Two qubits with antisymmetric exchange, and two modes with bond and longitudinal coupling

With Pauli matrices X, Y, Z and untruncated oscillators a and b, in units of a's quantum,
H = 0.5Z₁ + Z₂ − 0.25(X₁Z₂ − Z₁X₂) + a†a + 1.5b†b + 0.25(X₁Z₂ − Z₁X₂)(a + a†) + 0.6(Z₁ + Z₂)(b + b†).
Bound the ground energy E from below, by sums of squares and by constraints on the ground state's moments.

Bounds are rounded outwards (lower ones down, upper ones up). Gaps and percentages come from the printed numbers, unless stated otherwise.

H is real. A Ritz state with up to 10 quanta gives E ≤ −2.54036075, which is S ≈ 0.951 below the uncoupled level at −1.5898. Dropping the squares A†A with A = 0.25(X₁Z₂ − Z₁X₂) + a and 1.5A†A with A = 0.4(Z₁ + Z₂) + b leaves −0.605 + 0.5Z₁ + Z₂ − 0.25(X₁Z₂ − Z₁X₂) + 0.125Y₁Y₂ − 0.48Z₁Z₂, so E ≥ −2.6499, a gap of 0.12 S.

Any other squares A†A may be dropped too, if what remains acts on the qubits alone. Letting A combine a, a†, b, b† and qubit operators of the same symmetry gives −2.5481, closing 93% of that gap. Further terms in A, the best pair first, with the runners-up in brackets:
X₁Z₂b and X₁Z₂b†: −2.5451, 96% closed (in their place, the pair with X₁Z₂a would reach about −2.5453 and that with iY₁Z₂a −2.5454).
iY₁Z₂b and iY₁Z₂b†: −2.54094, 99% closed (in their place, the pair with iY₁b would reach about −2.54218 and that with iZ₁Y₂b −2.54365).

Allowing every A that is linear in the oscillators is the same as minimizing ⟨H⟩ over moments of degree 2 with all ⟨A†A⟩ ≥ 0, and gives −2.5403707. An eigenstate also has ⟨[H, O]⟩ = 0, which that optimum violates. Of the most violated cases, these four gain most, with shares from unrounded bounds:
[H, X₁b] = 0.6iY₁ − 0.6X₁Z₂ − 1.5X₁b + iY₁b + 0.5iY₁X₂b + 1.2i(Y₁b² + Y₁b†b) − 0.5i(Y₁X₂ab + Y₁X₂a†b) has the mean 8.2e-4. Imposed alone, it closes 1.5% of what is left.
[H, X₁Z₂b] = −0.6X₁ + 0.6iY₁Z₂ − 1.5X₁Z₂b + iY₁Z₂b + 1.2i(Y₁Z₂b² + Y₁Z₂b†b) has the mean −8.1e-4. Imposed alone, it closes 1.5% of what is left.
[H, iY₁b] = 0.6X₁ − 0.6iY₁Z₂ + X₁b − 1.5iY₁b + 0.5(X₁X₂b + Z₁Z₂b) + 1.2(X₁b² + X₁b†b) − 0.5(X₁X₂ab + X₁X₂a†b + Z₁Z₂ab + Z₁Z₂a†b) has the mean −7.9e-4. Imposed alone, it closes under 1% of what is left.
[H, iY₁Z₂b] = −0.6iY₁ + 0.6X₁Z₂ + 0.5Z₁b + X₁Z₂b − 1.5iY₁Z₂b − 0.5(Z₁ab + Z₁a†b) + 1.2(X₁Z₂b² + X₁Z₂b†b) has the mean 7.8e-4. Imposed alone, it closes under 1% of what is left.
A ground state has ⟨O†[H, O]⟩ ≥ 0 as well, since O cannot lower its energy. The cases that limit the fourth moments are
O = a²: ⟨0.5(X₁Z₂a†²a − Z₁X₂a†²a) + 2a†²a²⟩ ≤ 0.
O = ab: ⟨0.6(Z₁a†b†a + Z₂a†b†a) + 0.25(X₁Z₂a†b†b − Z₁X₂a†b†b) + 2.5a†b†ab⟩ ≤ 0.
O = b²: ⟨1.2(Z₁b†²b + Z₂b†²b) + 3b†²b²⟩ ≤ 0.

In the table O runs over the products whose commutator fits the degree, and ⟨Oᵢ†[H, Oⱼ]⟩ is a positive matrix.
constraints | moments | lower bound | gap/S | time
degree 2: squares | 125 | −2.5403707 | 1.0e-5 | 20 ms
and [H, O] | 125 | −2.5403681 | 7.7e-6 | 20 ms
and O†[H, O] | 125 | −2.5403681 | 7.7e-6 | 40 ms
degree 4: squares alone | 571 | −2.5403707 | 1.0e-5 | 0.4 s
and O†[H, O] for O = a², ab, b² | 571 | −2.54036117 | 4.4e-7 | 0.5 s
and [H, O] | 571 | −2.54036096 | 2.2e-7 | 0.8 s
and O†[H, O] | 571 | −2.54036077* | 2.1e-8 | 2 s
*Proved, but the solver was too inaccurate to tell whether these constraints give more.
Squares of degree 4 alone gain nothing, as their quartic terms cannot cancel. The solver's residuals are bounded with the ground state's ‖aᵏψ‖ ≤ 0.5ᵏ and ‖bᵏψ‖ ≤ 0.8ᵏ, which follow from taking those powers for O. Maximizing ⟨H⟩ under the last row's constraints gives E ≤ −2.5403607 with no trial state.

With ⟨H⟩ held below the Ritz bound, the sixth row encloses these moments of the equal mixture of ground states:
moment | first row's optimum (uncertified) | proved
⟨Z₁⟩ | −0.961 | [−0.9613, −0.9612]
⟨Z₂⟩ | −0.979 | [−0.9793, −0.9792]
⟨X₁Z₂⟩ | 0.223 | [0.2234, 0.2235]
⟨Z₁X₂⟩ | −0.162 | [−0.1620, −0.1619]
⟨Z₁b⟩ | −0.758 | [−0.7582, −0.7581]
⟨Z₂b⟩ | −0.765 | [−0.7655, −0.7654]
⟨X₁Z₂a⟩ | −0.092 | [−0.0921, −0.0920]
⟨Z₁X₂a⟩ | 0.073 | [0.0727, 0.0728]
⟨a²⟩ | 0.041 | [0.0411, 0.0412]